Closed-walk bounds for the Γ-matrix Kitaev model on the doubly decorated simple cubic lattice, K = (1, 3)

Eight-level systems, each with seven anticommuting Hermitian matrices Γ that square to 1, sit on the infinite simple cubic lattice with two extra sites in a row on every bond. Its 3D cell has seven sites (A, B1 to B6), and B2(−1,0,0) is B2 shifted by (−1,0,0) cells. Each cell's nine bonds form two symmetry classes:
class 1, K₁ = 1: A–B1, A–B2, A–B3, A–B4, A–B5, A–B6 (making six-arm stars)
class 2, K₂ = 3: B1–B2(−1,0,0), B3–B5(0,0,1), B4–B6(0,−1,0) (making dimers)
A site uses a different Γ for each of its bonds in H = Σ K ΓᵢΓⱼ. Bound the ground-state energy per site, e, without assuming a flux sector.

Bounds are rounded outwards (lower ones down, upper ones up), and any percentage after “over” down. Gaps come from the printed bounds.

Kitaev's mapping turns H into free Majorana fermions with conserved bond signs uᵢⱼ = −uⱼᵢ = ±1. For the best signs, e = −⟨|ε|⟩/2, averaged over the eigenvalues ε of Mᵢⱼ = iKuᵢⱼ. Row sums show |ε| ≤ 6. The moments μₙ = ⟨εⁿ⟩ count closed walks, and odd loops cancel against their reverses. Let w₁ be the mean product of iu around these loops, from −1 (π flux) to 1:
w₁: A–B2–B1(1,0,0)–A(1,0,0)–B3(1,0,0)–B5(1,0,1)–A(1,0,1)–B1(1,0,1)–B2(0,0,1)–A(0,0,1)–B5(0,0,1)–B3, three dodecagons a cell
With ΣK² = 6 at A and 10 at B1,
  μ₂ = 66/7
  μ₄ = 774/7
  μ₆ = 1404
  μ₈ = 133974/7
  μ₁₀ = 1937196/7
  μ₁₂ = 29297052/7 + (5832/7)w₁
  μ₁₄ = 457654536/7 + 58320w₁
  μ₁₆ = 7314382134/7 + (17496000/7)w₁

Cauchy–Schwarz gives e ≥ −√μ₂/2 ≥ −1.5353. An even polynomial that touches t = |ε| from above at 2 and 4 uses more:
  2816 + 1200t² − 48t⁴ + t⁶ − 3456t = (t − 2)²(t − 4)²(44 + 12t + t²) ≥ 0.
Averaging gives 3456⟨|ε|⟩ ≤ 71588/7 for any flux. So e ≥ −17897/12096 > −1.4796.

For a trial sector, take u = 1 along each bond as listed, but −1 on B3–B5(0,0,1) and B1(0,0,1)–B2(−1,0,1), repeated by (1,0,0), (0,1,1) and (0,1,−1). Then w₁ = −1, and this sector has μ₄ = 774/7 and μ₆ = 1404. Hölder's inequality gives e ≤ −√(μ₂³/μ₄)/2 ≤ −1.3766, and polynomials under |ε| of degree 8, 12, 16, 20 and 32 give −1.4175, −1.4220, −1.4385, −1.4401 and −1.4413. An uncertified band sum is −1.4417.

Any even polynomial above |ε| on [0, 6] bounds e from below once every loop is given its worst flux. A linear program picks one of each degree, and Sturm's theorem checks it. An entry keeps the bound of an earlier polynomial, of the same or a lower degree, where that is higher. The last two columns describe the uncertified optimum, and unlike the others use that two loops' signs can fix a third's.
degree | loop types | e ≥ | relative gap to −1.4413 | touches at t | w₁
2 | 0 | −1.5353 | 6.5% | 3.1 | –
4 | 0 | −1.5131 | 5.0% | 2.9, 6.0 | –
6 | 0 | −1.4760 | 2.4% | 1.9, 3.6 | –
8 | 0 | −1.4705 | 2.0% | 1.7, 3.5, 6.0 | –
10 | 0 | −1.4457 | 0.31% | 0.6, 3.1, 4.0 | –
12 | 1 | −1.4446 | 0.23% | 0.6, 3.1, 4.0, 6.0 | −1
14 | 1 | −1.4425 | 0.083% | 0.5, 3.0, 3.6, 4.1 | −1
16 | 1 | −1.4425 | 0.083% | 0.5, 3.0, 3.6, 4.1 | −1
18 | 4 | −1.4424 | 0.076% | 0.5, 2.6, 3.0, 3.7, 4.1 | −1
20 | 4 | −1.4424 | 0.076% | 0.5, 2.3, 3.0, 3.7, 4.1 | −1

The best lower bound is the table's entry for degree 18, from a separate polynomial that isn't printed. So −1.4424 ≤ e ≤ −1.4413. At degree 20, and using that two loops' signs can fix a third's, w₁ ≥ 0.27 would force e ≥ −1.4412, so over 36% of those dodecagons have π flux.